The order of the low levels of LiH₅⁶⁺ (centred trigonal bipyramid, R = 1.5 bohr)

Two electrons move in the continuum around fixed nuclei: H(1) and H(2) are the poles of a trigonal bipyramid and H(3), H(4) and H(5) its equator, all at a distance R from Li at its centre, where R = 1.5. In atomic units Ĥ = h₁ + h₂ + 1/r₁₂, with h = −∇²/2 − 3/r_Li − 1/r_H(1) − 1/r_H(2) − 1/r_H(3) − 1/r_H(4) − 1/r_H(5). Energies omit the nuclear repulsion, 5·3/1.5 + 6·1/2.1213 + 3·1/2.5981 + 1/3 ≈ 14.316. The point group is D3h, with Li at (0, 0, 0), H(1) at (0, 0, 1.50) and H(3) at (1.50, 0, 0) and the others placed by symmetry. Levels are numbered 1¹A₁′, 2¹A₁′, … in each sector. How much of their order can be proved?

Bounds are rounded outwards (lower ones down, upper ones up). Gaps come from the printed numbers.

The states of h below −1.61 are counted by the eigenvalues above 1 of its Birman–Schwinger kernel. Expanding that in 1710 Sturmians, with a bound on the rest, shows that eigenvalue number 27 is at most 0.975, so there are only 26: 6×a₁′ + 3×a₂″ + 5×e′ + 3×e″ + a₂′. Gaussian orbitals |i⟩ approximate those, and a₂″ + 2×e′ + 3×a₁′ + e″ more allow for correlation. Bounds on their residuals prove h ≥ Σ eᵢ|i⟩⟨i| − 1.61(1 − P), where P projects on all 36. These are the main ones used below, with their radius about the centre of charge, their mean inverse distance from each kind of centre (which shows where they sit) and their e:

orbital | √⟨r²⟩ | ⟨1/r_Li⟩ | ⟨1/r_H(1)⟩ | ⟨1/r_H(3)⟩ | e
1a₁′ | 0.576 | 3.00 | 0.67 | 0.67 | −7.838
1a₂″ | 1.37 | 0.92 | 0.87 | 0.55 | −4.328
1e′ | 1.37 | 0.92 | 0.55 | 0.74 | −4.234
2a₁′ | 1.58 | 1.07 | 0.67 | 0.63 | −4.066
3a₁′ | 1.8 | 0.65 | 0.81 | 0.61 | −3.281
2e′ | 1.8 | 0.66 | 0.47 | 0.65 | −2.892
1e″ | 1.9 | 0.61 | 0.56 | 0.51 | −2.752
2a₂″ | 2.4 | 0.66 | 0.59 | 0.42 | −2.455
3e′ | 2.5 | 0.60 | 0.41 | 0.47 | −2.375
4a₁′ | 2.8 | 0.61 | 0.41 | 0.40 | −2.225

Without repulsion a configuration has its bare energy, the sum of its e. A state with an electron outside P is only known to lie above −7.838 − 1.61 = −9.448, a ceiling on every bound from these orbitals. Bazley's projection restores part of the repulsion: by Cauchy–Schwarz, 1/r₁₂ is at least the operator that is (Q r₁₂ Q)⁻¹ on a set Q of configurations and 0 elsewhere, so that replacement lowers every level. Here Q holds all 1296 products, and the true Ĥ in the same space gives upper bounds (54 s). Each gap is relative to the level's distance below the one-electron ion at −7.834.

level | leading configuration (uncertified) | its bare energy | lower | upper | gap
1¹A₁′ | (1a₁′)² 97% | −7.838 − 7.838 = −15.676 | −14.090 | −13.931 | 2.6%
1³A₂″ | 1a₁′ 1a₂″ 98% | −7.838 − 4.328 = −12.166 | −11.414 | −11.388 | 0.73%
1¹A₂″ | 1a₁′ 1a₂″ 96% | −7.838 − 4.328 = −12.166 | −11.325 | −11.272 | 1.5%
1³E′ | 1a₁′ 1e′ 98% | −7.838 − 4.234 = −12.072 | −11.315 | −11.294 | 0.61%
1¹E′ | 1a₁′ 1e′ 96% | −7.838 − 4.234 = −12.072 | −11.226 | −11.184 | 1.3%
1³A₁′ | 1a₁′ 2a₁′ 99% | −7.838 − 4.066 = −11.904 | −11.224 | −11.205 | 0.56%
2¹A₁′ | 1a₁′ 2a₁′ 93% | −7.838 − 4.066 = −11.904 | −11.065 | −10.982 | 2.6%
2³A₁′ | 1a₁′ 3a₁′ 99% | −7.838 − 3.281 = −11.119 | −10.517 | −10.493 | 0.90%
3¹A₁′ | 1a₁′ 3a₁′ 98% | −7.838 − 3.281 = −11.119 | −10.512 | −10.482 | 1.1%
2³E′ | 1a₁′ 2e′ 97% | −7.838 − 2.892 = −10.730 | −10.137 | −10.117 | 0.88%
2¹E′ | 1a₁′ 2e′ 95% | −7.838 − 2.892 = −10.730 | −10.125 | −10.099 | 1.1%
1³E″ | 1a₁′ 1e″ 97% | −7.838 − 2.752 = −10.590 | −10.031 | −10.014 | 0.78%
1¹E″ | 1a₁′ 1e″ 97% | −7.838 − 2.752 = −10.590 | −10.026 | −10.008 | 0.83%
2³A₂″ | 1a₁′ 2a₂″ 96% | −7.838 − 2.455 = −10.293 | −9.779 | −9.721 | 3.1%
2¹A₂″ | 1a₁′ 2a₂″ 92% | −7.838 − 2.455 = −10.293 | −9.738 | −9.635 | 5.7%
3³E′ | 1a₁′ 3e′ 97% | −7.838 − 2.375 = −10.213 | −9.724 | −9.676 | 2.6%
3¹E′ | 1a₁′ 3e′ 92% | −7.838 − 2.375 = −10.213 | −9.687 | −9.603 | 4.7%
3³A₁′ | 1a₁′ 4a₁′ 98% | −7.838 − 2.225 = −10.063 | −9.637 | −9.599 | 2.2%
4¹A₁′ | 1a₁′ 4a₁′ 89% | −7.838 − 2.225 = −10.063 | −9.594 | −9.510 | 5.0%

The same calculation puts every other level at −9.486 or above, so exactly 6·1 + 4·2 + 5·3 + 4·6 = 53 states lie lower, counting each level's spin and spatial degeneracy. The proved order is 1¹A₁′ < 1³A₂″ < {1¹A₂″, 1³E′} < {1¹E′, 1³A₁′} < 2¹A₁′ < {2³A₁′, 3¹A₁′} < {2³E′, 2¹E′} < {1³E″, 1¹E″} < {2³A₂″, 2¹A₂″, 3³E′, 3¹E′, 3³A₁′} < 4¹A₁′, with chains of overlapping enclosures in braces. Within braces, 2³A₂″ lies below 3¹E′ and 3³A₁′; 3³E′ lies below 3³A₁′.

Separate Temple–Lehmann bounds with correlated Gaussians, listed only where they beat Bazley's and at least halve the gap, narrow 1¹A₁′ to [−13.9437736, −13.9437443], 1³A₂″ to [−11.391152, −11.390963], 1³E′ to [−11.297118, −11.296672] and 2¹A₁′ to [−11.0052, −10.9951].

Where one configuration makes up at least half of both a triplet and a singlet of the same symmetry, the best of these enclosures test Hund's rule. The means are those of the pure configuration in each spin:

configuration | levels | ⟨r₁₂⟩ | ⟨1/r₁₂⟩ | singlet − triplet | lower level
1a₁′ 1a₂″ | 1³A₂″, 1¹A₂″ | 1.45, 1.32 | 0.804, 0.965 | [0.065963, 0.119152] | triplet
1a₁′ 1e′ | 1³E′, 1¹E′ | 1.45, 1.32 | 0.805, 0.964 | [0.070672, 0.113118] | triplet
1a₁′ 2a₁′ | 1³A₁′, 2¹A₁′ | 1.60, 1.54 | 0.714, 0.955 | [0.1998, 0.2289] | triplet
1a₁′ 3a₁′ | 2³A₁′, 3¹A₁′ | 1.77, 1.76 | 0.636, 0.655 | [−0.019, 0.035] | undecided
1a₁′ 2e′ | 2³E′, 2¹E′ | 1.83, 1.81 | 0.633, 0.665 | [−0.008, 0.038] | undecided
1a₁′ 1e″ | 1³E″, 1¹E″ | 1.92, 1.91 | 0.597, 0.612 | [−0.012, 0.023] | undecided
1a₁′ 2a₂″ | 2³A₂″, 2¹A₂″ | 2.24, 2.20 | 0.580, 0.677 | [−0.017, 0.144] | undecided
1a₁′ 3e′ | 3³E′, 3¹E′ | 2.37, 2.34 | 0.538, 0.616 | [−0.011, 0.121] | undecided
1a₁′ 4a₁′ | 3³A₁′, 4¹A₁′ | 2.72, 2.71 | 0.460, 0.544 | [0.005, 0.127] | triplet